Closing an energy window from both sides: 6 electrons in 7 orbitals of the cation [CH2+]C=NC with its N–C4 bond stretched to 1.60 Å

The cation C₃H₆N⁺ (SMILES [CH2+]C=NC, with its heavy atoms numbered from the left), with its N–C4 bond stretched from 1.35 to 1.60 Å. Bond lengths in Å: C1–C2 1.37; C2–N 1.32; C4–H8, C4–H10 1.11. We keep 6 electrons in 7 localized RHF/6-31G orbitals, and freeze the other 24. Filled in the mean field: 1 = σ(C4–H8), 2 = σ(C4–H10), 3 = π(C1–C2–N). Empty: 4 = π*(C1–C2), 5 = π*(C2–N), 6 = σ*(C4–H8), 7 = σ*(C4–H10).

H = Σ h_pq E_pq + ½ Σ (pq|rs)(E_pq E_rs − δ_qr E_ps), where E_pq = a_p†a_q + b_p†b_q, and a and b annihilate up and down electrons. Our bounds are for this finite model, defined by these rounded integrals, with h_pq = h_qp, (pq|rs) = (qp|rs) = (rs|pq) and all others zero. Repulsion integrals under 15 were replaced by their mean field. All energies are in millihartree.
h11 = −2746, h22 = −2746, h33 = −1884, h44 = −1322, h55 = −1790, h66 = −1877, h77 = −1877, h12 = −185, h13 = −27, h14 = −23, h15 = −34, h16 = −203, h17 = −71, h23 = 27, h24 = 23, h25 = 34, h26 = −71, h27 = −203, h34 = 163, h35 = 153, h45 = −80, h46 = 13, h47 = −13, h56 = 52, h57 = −52, h67 = 33
(11|11) = 672, (11|22) = 422, (11|33) = 193, (11|44) = 142, (11|55) = 250, (11|66) = 625, (11|77) = 415, (22|22) = 672, (22|33) = 193, (22|44) = 142, (22|55) = 250, (22|66) = 415, (22|77) = 625, (33|33) = 428, (33|44) = 368, (33|55) = 438, (33|66) = 187, (33|77) = 187, (44|44) = 536, (44|55) = 295, (44|66) = 138, (44|77) = 138, (55|55) = 579, (55|66) = 239, (55|77) = 239, (66|66) = 633, (66|77) = 407, (77|77) = 633
(12|12) = 21, (16|16) = 156, (17|17) = 19, (26|26) = 19, (27|27) = 156, (34|34) = 83, (35|35) = 123, (45|45) = 25, (67|67) = 17
(11|12) = 29, (11|14) = 23, (11|15) = 43, (11|17) = 22, (11|25) = −17, (11|26) = 24, (11|27) = 90, (11|34) = −29, (11|35) = −44, (22|12) = 29, (22|15) = 17, (22|16) = 90, (22|17) = 24, (22|24) = −23, (22|25) = −43, (22|26) = 22, (22|34) = −29, (22|35) = −44, (33|15) = −22, (33|16) = 21, (33|25) = 22, (33|27) = 21, (33|34) = −48, (33|35) = 22, (33|45) = −23, (44|34) = 80, (44|35) = 60, (55|13) = 17, (55|15) = −32, (55|16) = 32, (55|23) = −17, (55|25) = 32, (55|27) = 32, (55|34) = −86, (55|35) = −86, (66|12) = 22, (66|14) = 21, (66|15) = 39, (66|16) = −28, (66|17) = 17, (66|25) = −19, (66|26) = 20, (66|27) = 90, (66|34) = −28, (66|35) = −40, (77|12) = 22, (77|15) = 19, (77|16) = 90, (77|17) = 20, (77|24) = −21, (77|25) = −39, (77|26) = 17, (77|27) = −28, (77|34) = −28, (77|35) = −40
(12|17) = 18, (12|26) = 18, (12|67) = 15, (16|27) = 43, (16|56) = 16, (17|26) = 15, (17|67) = 16, (26|67) = 16, (27|57) = −16, (34|45) = 19, (35|45) = −48

We want a narrow window on the energy E of the lowest singlet. Is the lower bound or the trial state more at fault? The variational 2-RDM (two-electron reduced density matrix) lower bound, or bootstrap, is a semidefinite program. Its unknowns are the one- and two-body moments (expectation values), and it minimizes ⟨H⟩ under conditions that the true state meets. The moments that it finds, the minimizer, need not be those of any state. They can be taken real, and averaged over spin rotations. We start with the sum rules ⟨N⟩ = 6, ⟨E_pq N⟩ = 6⟨E_pq⟩ and ⟨S²⟩ = 0, and with ⟨O†O⟩ ≥ 0 for every O that removes two electrons (the P condition), adds two (Q) or moves one (G). At each step we try further conditions, going on to larger ones, up to a limit, if none gains much. We shortlist them by their results, and from that list keep the cheapest that gains at least two thirds as much as the best. We then try some larger trial states, and take the smallest that would gain more than that condition did. As if full CI were out of reach, we allow at most 416 coefficients.

For orbital 1, say, α1 = a1†a1, β1 = b1†b1, α1′ = 1 − α1, n1 = E11, m1 = 2 − n1, S1 is its spin, and z1, s1 and d1 project on zero, single and double occupation. A configuration lists the number of electrons in each orbital. The upper bound comes from a cheap configuration-interaction (CI) trial state, here CI in the configurations 2220000, 2200200, 0220020, 2020002, 2202000, 1120011, 2020020 and 0220002, at −9846.079. Its main configurations, with their weights rounded down, are 2220000 95.5%, 2200200 1.9%, 0220020 0.77%, 2020002 0.77%, 2202000 0.77%, 1120011 0.13%. We start from the minimizer's likeliest configuration, and add others, now and later, in order of their gains in perturbation theory. Numbers are computed in floating point unless they are called proved. Proved bounds are rounded outwards. Unproved energies and gains can be off by 1 in their last digit, as we round them so that they add up. Working uses the printed numbers, an expectation value given without working uses the unrounded moments, and a 0 may be a small number rounded.

Step 1. P, Q and G give −9854.008, which leaves a gap of 7.929. We show a few of the moments, rounded, in units of 10⁻⁵. We mostly pick ones that differ a lot from the trial state's, or that a test below depends on.
moment | meaning | trial state | minimizer
m3 | holes in π(C1–C2–N) | 5407 | 8613
m1m3 | holes in σ(C4–H8) times holes in π(C1–C2–N) | 0 | 3726
m2m3 | holes in σ(C4–H10) times holes in π(C1–C2–N) | 0 | 3726
m3n4 | holes in π(C1–C2–N) times electrons in π*(C1–C2) | 3117 | 5468
m3n5 | holes in π(C1–C2–N) times electrons in π*(C2–N) | 7696 | 11909
E54 | an electron from π*(C1–C2) to π*(C2–N) | 0 | 2335
E53² | a pair from π(C1–C2–N) to π*(C2–N) | −27125 | −31965
Against the trial state, the minimizer changes the terms of H that move no electrons by +22.54. Among the others, it saves most on moving a pair from π(C1–C2–N) to π*(C2–N) (−5.95), then an electron from π*(C1–C2) to π*(C2–N) (−3.81), then a pair from σ(C4–H8) to σ*(C4–H8) (−3.62).
With K = n4 + n5 + n6 + n7 electrons excited, ⟨K(K − 1)⟩/⟨K⟩ would be 1 for double excitations alone. It is 1.00 in the trial state and 2.08 in the minimizer, whose excitations come in larger bunches.

Erdahl's T1 condition is ⟨O†O + OO†⟩ ≥ 0 for any sum O of products of three annihilators. The three-body terms cancel. T2 is like T1, but for products of a creator followed by two annihilators. The negative eigenvalues of the whole T1 matrix, over spin orbitals, add up to −10922 in those units, with most weight on products of the orbitals 336 (11%), 337 (11%), 345 (8%) and 126 (8%). Those of T2 add up to −60821, led by 5†36 (5%), 5†37 (5%), 3†15 (5%) and 3†25 (5%).

To find the numbered tests, we scan thousands of simple inequalities at the minimizer, and pick a few that it breaks, favouring short ones with a large estimated gain.

(1) X = α4 + α5 − α3′ takes integer values, so X(X − 1) ≥ 0.
⟨½X(X − 1)⟩ = ⟨α3′ − α3′α4 − α3′α5 + α4α5⟩ = 4307 − 1385 − 3040 + 59 = −59, which is impossible. The trial state gives 0.

(2) X = n4 + n5 − m3, the electrons in π(C1–C2–N), π*(C1–C2) and π*(C2–N) less 2, takes integer values, so X² ≥ X.
⟨X⟩ = ⟨n4 + n5 − m3⟩ = 2878 + 6302 − 8613 = 567
⟨X²⟩ = ⟨m3 + n4 + n5 + 2 z3 + 2 d4 + 2 d5 − 2 m3n4 − 2 m3n5 + 2 n4n5⟩ = 8613 + 2878 + 6302 + 2(4105) + 2(1172) + 2(2731) − 2(5468) − 2(11909) + 2(614) = 283
⟨½X(X − 1)⟩ = ½(283) − ½(567) = −142, which is impossible. The trial state gives 0.

T2′ extends T2 by letting each of its two squares add its own single annihilators, on any of the same orbitals, to O. Braces limit O to some orbitals. Three sets in braces give the orbitals for each of O's three factors. Doublet or quartet limits O to that spin. We can ask that a few orbitals have a positive reduced density matrix, with only the electron numbers and spins that the other orbitals can complete. Its higher moments are new unknowns, shared with any other condition on those orbitals.
A condition's cost is its number of Lagrange multipliers: one for an equation or inequality, and r(r + 1)/2 for each spin block with r rows, which makes 3724 for P, Q and G. Its least eigenvalue is that of its matrix at the current minimizer, in the moments' units, with a row for each distinct product of operators. Its gain is the rise in the bound when we add it and solve again. A density matrix has a row for each allowed state. Higher moments are chosen to make the least eigenvalue as large as possible, even where kept conditions share them.
To search for good orbitals for a type of condition, we estimate the gains of many choices, solve with up to three of the most promising, and list the best. Other candidates may just take the orbitals of a numbered test. In all we solve with 14 conditions, and list 7.
condition | cost | least eigenvalue | gain
(2) alone | 1 | – | 0.090
(1) for every choice of orbitals | 35 | – | 0.083
T2′ on {1,2} | 81 | −132 | 0.114
density matrix of {3,4,5} | 105 | −7.8 | 0.216
quartet T2 on {1,6,7}†{1,6,7}{2,6,7} | 171 | −118 | 0.623
doublet T2 on {1,2,7}†{6,7}{1,2,7} | 561 | −140 | 0.480
T1 on {1,7}{2,6}{1,2,4,5,6,7} | 606 | −180 | 0.864
We keep quartet T2 on {1,6,7}†{1,6,7}{2,6,7}, and the gap falls to 7.306.

We can also lower the upper bound. The trial state has 9 coefficients, one for each spin-adapted configuration, and we try some with more.
trial state | coefficients | fall in energy
CISD (up to two electrons moved from 2220000) | 91 | 3.199
multireference CISD (up to two electrons moved from 2220000 or 2200200) | 148 | 4.428
multireference CISD (up to two electrons moved from 2220000, 2200200 or 0220020) | 202 | 5.036
CISDT (up to three electrons moved from 2220000) | 255 | 3.415
We move to CISD (up to two electrons moved from 2220000), at −9849.278, and the gap falls to 4.107.

Step 2. The unit is now 10⁻⁴.
moment | meaning | trial state | minimizer
d7 | σ*(C4–H10) doubly occupied | 81 | 96
m1m3 | holes in σ(C4–H8) times holes in π(C1–C2–N) | 0 | 355
m2m3 | holes in σ(C4–H10) times holes in π(C1–C2–N) | 0 | 370
m2n5 | holes in σ(C4–H10) times electrons in π*(C2–N) | 2 | 283
E72² | a pair from σ(C4–H10) to σ*(C4–H10) | −1733 | −1930
⟨K(K − 1)⟩/⟨K⟩ is 2.05, against 0.98 in the trial state.

The negative eigenvalues of T1 add up to −1169, led by 337 (10%), 336 (9%), 345 (8%) and 127 (7%). Those of T2 add up to −6296, led by 3†25 (5%), 5†37 (5%), 3†15 (4%) and 5†36 (4%).

(3) This tests the amplitude for moving a pair from π(C1–C2–N) to π*(C2–N) with the T2 operators u = b3†a2a5, v = b5†a2a3 and w = b4†a2a3, writing (u,v) for ⟨u†v + vu†⟩.
(u,u) = ⟨α2β3′α5 + α2′β3α5′⟩ = ⟨α2′ − α2′β3′ − α2′α5 + β3′α5⟩ = 119 − 94 − 73 + 296 = 248
(v,v) = ⟨α2α3β5′ + α2′α3′β5⟩ = ⟨1 − α2′ − α3′ − β5 + α2′α3′ + α2′β5 + α3′β5⟩ = 10000 − 119 − 442 − 322 + 91 + 68 + 296 = 9572
(w,w) = ⟨α2α3β4′ + α2′α3′β4⟩ = ⟨1 − α2′ − α3′ − β4 + α2′α3′ + α2′β4 + α3′β4⟩ = 10000 − 119 − 442 − 148 + 91 + 29 + 138 = 9549
(u,v) = ⟨−a5†b5†b3a3⟩ = 1602
(u,w) = ⟨−a5†b4†b3a3⟩ = 419
(v,w) = ⟨−b5†b4 + b5†b4α2′ + b5†b4α3′⟩ = −122 + 12 + 119 = 9
For O = 18u − 3v − w, (O,O) = 324(248) + 9(9572) + 9549 − 108(1602) − 36(419) + 6(9) = −11997, which is impossible. The trial state gives 31170.

(4) W = S6·S7 − 3 S1·S7 vanishes unless σ*(C4–H10) has an unpaired electron. If only orbital 6 has one too, W ≥ −¾, and if only 1 has, W ≥ −¾. If both have, W is −½ in the quartet and ½ ± ½√13 in the doublets. So, rounding down, W ≥ −(11/8) s7.
⟨(11/8) s7 + S6·S7 − 3 S1·S7⟩ = (11/8)(22) + (−12) − 3(9) = −8.75, which is impossible. The trial state gives 4.5.

We solve with 15 conditions, and list 8.
condition | cost | least eigenvalue | gain
T2 on {3,4,5}†{2}{3,5} | 99 | −40 | 0.030
density matrix of {1,6,7} | 105 | −0.53 | 0.098
quartet T2 on {3,5}†{1,3,5,7}{2,3,5,7} | 210 | −41 | 0.104
(4) for every choice of orbitals | 210 | – | 0.021
doublet T2 on {3,4,5}†{2,3}{3,5} | 231 | −39 | 0.037
doublet T1 on {1,7}{2,6}{1,2,5,7} | 253 | −15 | 0.416
quartet T2 on {2,3,4,5} | 300 | −47 | 0.141
T1 on {1,7}{2,6}{1,2,4,5,6,7} | 606 | −17 | 0.584
We keep doublet T1 on {1,7}{2,6}{1,2,5,7}, and the gap falls to 3.691.

trial state | coefficients | fall in energy
the same CI with 0200220, 2000202 and 0020022 added | 94 | 1.294
multireference CISD (up to two electrons moved from 2220000, 2200200 or 2202000) | 190 | 1.688
CI with at most two singly occupied orbitals | 245 | −0.346
CISDT (up to three electrons moved from 2220000) | 255 | 0.216
We move to the same CI with 0200220, 2000202 and 0020022 added, at −9850.572, and the gap falls to 2.397.

Step 3. The unit is now 10⁻⁵.
moment | meaning | trial state | minimizer
m1m3 | holes in σ(C4–H8) times holes in π(C1–C2–N) | 86 | 2849
m2m3 | holes in σ(C4–H10) times holes in π(C1–C2–N) | 86 | 2871
m3n4 | holes in π(C1–C2–N) times electrons in π*(C1–C2) | 4237 | 5438
m3n5 | holes in π(C1–C2–N) times electrons in π*(C2–N) | 11067 | 12008
E43² | a pair from π(C1–C2–N) to π*(C1–C2) | −18453 | −20593
Against the trial state, the minimizer changes the terms of H that move no electrons by +8.24. Among the others, it saves most on moving a pair from π(C1–C2–N) to π*(C1–C2) (−1.78), then a pair from σ(C4–H10) to σ*(C4–H10) (−1.27), then a pair from σ(C4–H8) to σ*(C4–H8) (−1.15).
⟨K(K − 1)⟩/⟨K⟩ is 1.86, against 1.01 in the trial state.

The negative eigenvalues of T1 add up to −8541, led by 345 (8%), 337 (8%), 336 (8%) and 126 (7%). Those of T2 add up to −48449, led by 5†37 (4%), 5†36 (4%), 3†25 (3%) and 3†15 (3%).

(5) This tests the amplitude for moving an electron from σ(C4–H10) to π(C1–C2–N) with the T1 operators u = a3a4a5, v = a2a4a5 and w = a3a4a6.
(u,u) = ⟨α3α4α5 + α3′α4′α5′⟩ = ⟨α3′ − α3′α4 − α3′α5 + α4α5⟩ = 4407 − 1371 − 3073 + 51 = 14
(v,v) = ⟨α2α4α5 + α2′α4′α5′⟩ = ⟨α2′ − α2′α4 − α2′α5 + α4α5⟩ = 1121 − 282 − 516 + 51 = 374
(w,w) = ⟨α3α4α6 + α3′α4′α6′⟩ = ⟨α3′ − α3′α4 − α3′α6 + α4α6⟩ = 4407 − 1371 − 662 + 233 = 2607
(u,v) = ⟨−a3†a2 + a3†a2α4 + a3†a2α5⟩ = −(−186) + (−87) + 9 = 108
(u,w) = ⟨−a6†a5α3′ + a6†a5α4⟩ = −(−203) + 13 = 216
(v,w) = ⟨a3†a6†a5a2⟩ = 48
For O = 13u − 3v − w, (O,O) = 169(14) + 9(374) + 2607 − 78(108) − 26(216) + 6(48) = −5413, which is impossible. The trial state gives 8385. Mixing in 5413/13798 ≈ 39% of the trial state would repair it, so alone it can close at most that much of the gap.

We solve with 24 conditions, and list 9. From a long list like this one we also drop some at random, but never the best of all.
condition | cost | least eigenvalue | gain
(5) alone | 1 | – | 0.017
T1 on {4}{2,3}{5,6} | 46 | −39 | 0.019
doublet T2 on {2,3,4}†{1,2}{6,7} | 300 | −133 | 0.025
T1 on {1,7}{2,6}{1,2,4,5,6,7} | 606 | −106 | 0.168
density matrix of {2,3,4,5} | 902 | −14 | 0.391
quartet T2 on {1,2,5,6,7} | 1275 | −106 | 0.275
T2′ on {1,2,4,5,6,7}†{1,2}{6,7} | 2130 | −154 | 0.140
T1 on {2,3,4,5,6,7} | 2695 | −671 | 0.413
doublet T2 on {1,2,3,4,5}†{3,4,5}{2,3,4,5} | 2850 | −666 | 0.219
We keep the density matrix of {2,3,4,5}, and the gap falls to 2.006.

trial state | coefficients | fall in energy
the same CI with 0202020, 2002002 and 1100211 added | 98 | 0.479
the same CI with 0202020, 2002002, 1100211, 0210120, 2010102, 0201120, 2001102 and 1102011 added | 104 | 0.742
multireference CISD (up to two electrons moved from 2220000, 2200200 or 2202000) | 190 | 0.394
We move to the same CI with 0202020, 2002002 and 1100211 added, at −9851.051, and the gap falls to 1.527.

Step 4. The unit is now 10⁻⁴.
moment | meaning | trial state | minimizer
m1m3 | holes in σ(C4–H8) times holes in π(C1–C2–N) | 12 | 289
m3n6 | holes in π(C1–C2–N) times electrons in σ*(C4–H8) | 15 | 276
E31 | an electron from σ(C4–H8) to π(C1–C2–N) | 12 | 32
E53² | a pair from π(C1–C2–N) to π*(C2–N) | −3130 | −3200
E61² | a pair from σ(C4–H8) to σ*(C4–H8) | −1848 | −1896
⟨K(K − 1)⟩/⟨K⟩ is 1.52, against 1.02 in the trial state.

The negative eigenvalues of T1 add up to −599, led by 336 (12%), 237 (9%), 156 (8%) and 345 (6%). Those of T2 add up to −3123, led by 5†36 (6%), 3†15 (6%), 5†35 (3%) and 3†16 (3%).

(6) This tests the amplitude for moving an electron from σ(C4–H8) to π(C1–C2–N) with the T2 operators u = b3†a1a6, v = b3†a2a7 and w = b3†a3a6.
(u,u) = ⟨α1β3′α6 + α1′β3α6′⟩ = ⟨α1′ − α1′β3′ − α1′α6 + β3′α6⟩ = 108 − 74 − 100 + 69 = 3
(v,v) = ⟨α2β3′α7 + α2′β3α7′⟩ = ⟨α2′ − α2′β3′ − α2′α7 + β3′α7⟩ = 105 − 13 − 98 + 14 = 8
(w,w) = ⟨α3β3′α6 + α3′β3α6′⟩ = ⟨α3′ − α3′β3′ − α3′α6 + β3′α6⟩ = 438 − 417 − 69 + 69 = 21
(u,v) = ⟨a2†a7†a6a1⟩ = −3
(u,w) = ⟨−a3†a1 + a3†a1β3′ + a3†a1α6⟩ = −16 + 0 + 3 = −13
(v,w) = ⟨a2†a7†a6a3⟩ = −1
For O = 2u + v + w, (O,O) = 4(3) + 8 + 21 + 4(−3) + 4(−13) + 2(−1) = −25, which is impossible. The trial state gives 14.6. So alone it can close at most 25/39.6 ≈ 63% of the gap.

We solve with 12 conditions, and list 7.
condition | cost | least eigenvalue | gain
(6) alone | 1 | – | 0.009
(6) with any coefficients | 6 | −4.4 | 0.009
T2′ on {1,3,5} | 606 | −28 | 0.031
T1 on {2,3,4,5,6,7} | 2695 | −41 | 0.167
doublet T2 on {2,3,4,5,6,7}†{1,3,5}{1,3,5,6} | 4095 | −38 | 0.106
quartet T2 on {1,2,3,4,5,7}†{1,3,5,6,7}{2,3,5,6,7} | 4095 | −34 | 0.296
quartet T2 on {1,2,4,5,6,7} | 4095 | −15 | 0.353
We keep quartet T2 on {1,2,4,5,6,7}, and the gap falls to 1.174.

trial state | coefficients | fall in energy
the same CI with 0201120, 2001102, 0210120 and 2010102 added | 102 | 0.229
the same CI with 0201120, 2001102, 0210120, 2010102, 1102011, 2102100, 1202100, 1200210 and 2100201 added | 108 | 0.351
The condition gained more, so the trial state stays.

Step 5.
moment | meaning | trial state | minimizer
z3 | π(C1–C2–N) empty | 387 | 412
m1m3 | holes in σ(C4–H8) times holes in π(C1–C2–N) | 12 | 231
m3n6 | holes in π(C1–C2–N) times electrons in σ*(C4–H8) | 15 | 226
E53² | a pair from π(C1–C2–N) to π*(C2–N) | −3130 | −3191
E61² | a pair from σ(C4–H8) to σ*(C4–H8) | −1848 | −1884
Against the trial state, the minimizer changes the terms of H that move no electrons by +4.33. Among the others, it saves most on moving a pair from π(C1–C2–N) to π*(C2–N) (−0.75), then a pair from σ(C4–H8) to σ*(C4–H8) (−0.55), then a pair from π(C1–C2–N) to π*(C1–C2) (−0.55).
⟨K(K − 1)⟩/⟨K⟩ is 1.41, against 1.02 in the trial state.

The negative eigenvalues of T1 add up to −259, led by 127 (11%), 345 (11%), 126 (10%) and 336 (8%). Those of T2 add up to −1318, led by 3†15 (6%), 5†35 (5%), 3†35 (5%) and 3†16 (4%).

(7) This tests the amplitude for moving an electron from σ(C4–H8) to π(C1–C2–N) with the T2 operators u = b3†a1a6, v = b3†a3a6 and w = b5†a3a6.
(u,u) = ⟨α1β3′α6 + α1′β3α6′⟩ = ⟨α1′ − α1′β3′ − α1′α6 + β3′α6⟩ = 104 − 59 − 98 + 56 = 3
(v,v) = ⟨α3β3′α6 + α3′β3α6′⟩ = ⟨α3′ − α3′β3′ − α3′α6 + β3′α6⟩ = 433 − 412 − 57 + 56 = 20
(w,w) = ⟨α3β5′α6 + α3′β5α6′⟩ = ⟨α6 + α3′β5 − α3′α6 − β5α6⟩ = 103 + 288 − 57 − 45 = 289
(u,v) = ⟨−a3†a1 + a3†a1β3′ + a3†a1α6⟩ = −14 + (−4) + 3 = −15
(u,w) = ⟨−a1†b5†b3a3⟩ = −13
(v,w) = ⟨b5†b3α3′ − b5†b3α6⟩ = 57 − (−4) = 61
For O = 7u + 6v − w, (O,O) = 49(3) + 36(20) + 289 + 84(−15) − 14(−13) − 12(61) = −654, which is impossible. The trial state gives 392. So alone it can close at most 654/1046 ≈ 63% of the gap.

We solve with 14 conditions, and list 9.
condition | cost | least eigenvalue | gain
(7) alone | 1 | – | 0.021
quartet T2 on {3,5}†{2,3,5,6,7}{1,3,4,5,6,7} | 820 | −13 | 0.073
quartet T2 on {3,4}†{1,3,4,5,6,7}{2,3,4,5,6,7} | 903 | −12 | 0.060
doublet T1 on {3,5}{1,3,4,6}{1,4,5,7} | 990 | −12 | 0.121
density matrices of {1,3,4,5} and {1,3,5,6} | 1804 | −1.5 | 0.177
T2′ on {1,3,4,5} | 2928 | −71 | 0.102
quartet T2 on {1,2,3,4,5,7}†{1,3,5,6,7}{2,3,5,6,7} | 4095 | −20 | 0.105
doublet T2 on {1,2,3,6,7}†{1,6,7}{1,2,3,6} | 5050 | −15 | 0.136
all of T1 | 6958 | −17 | 0.345
We keep all of T1, and the gap falls to 0.829.

trial state | coefficients | fall in energy
the same CI with 0201120, 2001102, 0210120 and 2010102 added | 102 | 0.229
the same CI with 0201120, 2001102, 0210120, 2010102, 1102011, 2102100, 1202100, 1200210 and 2100201 added | 108 | 0.351
We move to the same CI with 0201120, 2001102, 0210120, 2010102, 1102011, 2102100, 1202100, 1200210 and 2100201 added, at −9851.402, and the gap falls to 0.478.

Step 6.
moment | meaning | trial state | minimizer
m1m3 | holes in σ(C4–H8) times holes in π(C1–C2–N) | 16 | 211
m1n5 | holes in σ(C4–H8) times electrons in π*(C2–N) | 13 | 174
m3n6 | holes in π(C1–C2–N) times electrons in σ*(C4–H8) | 18 | 211
E43² | a pair from π(C1–C2–N) to π*(C1–C2) | −1966 | −1999
E61² | a pair from σ(C4–H8) to σ*(C4–H8) | −1861 | −1879
⟨K(K − 1)⟩/⟨K⟩ is 1.38, against 1.03 in the trial state.

The whole T1 matrix has hardly any negative part. The negative eigenvalues of T2 add up to −487, led by 5†35 (11%), 5†55 (6%), 6†16 (6%) and 3†33 (6%).

condition | cost | least eigenvalue | gain
density matrices of {1,3,4,5} and {1,3,5,6} | 1804 | −1.3 | 0.086
T2′ on {3,4,5,6,7} | 10455 | −45 | 0.074
quartet T2 | 10878 | −5.7 | 0.044
T2′ on {1,3,4,5,6,7} | 30201 | −73 | 0.117
We keep the density matrices of {1,3,4,5} and {1,3,5,6}, and the gap falls to 0.392.

trial state | coefficients | fall in energy
the same CI with 1202010, 2102001 and 1101111 added | 115 | 0.033
the same CI with 1202010, 2102001, 1101111, 1200120, 2100102, 0000222, 1110111, 1100220 and 1100202 added | 125 | 0.085
The condition gained more, so the trial state stays.

We stop here, at our limit of six steps.

These six additions cost 14183. Leaving out each addition in turn would lose 0.000, 0.000, 0.082, 0.029, 0.254 and 0.086. So doublet T1 on {1,7}{2,6}{1,2,5,7}, for one, could now be dropped. For comparison, with the last trial state, P, Q and G would leave 0.608 with all of T1 at a cost of 6958, or 0.177 with all of T2′ at a cost of 74781.

For the conditions that we kept, the Lagrange multipliers write H as a constant plus terms with nonnegative expectation values (a sum-of-squares certificate, too long to print). Rounding them and the trial state, checking in exact arithmetic and rounding the result outwards proves −9851.795 ≤ E ≤ −9851.402.
Evaluating the certificate in the trial state shows where the remaining gap is, rounded so as to add up: 0.063 in P, 0.004 in Q, 0.188 in G, 0.017 in the density matrix of {2,3,4,5}, 0.032 in quartet T2 on {1,2,4,5,6,7}, 0.063 in all of T1 and 0.025 in the density matrices of {1,3,4,5} and {1,3,5,6}. The other conditions have under 0.001 each. Full CI, which is affordable here, gives −9851.560, so 0.158 of the gap is the trial state's own error.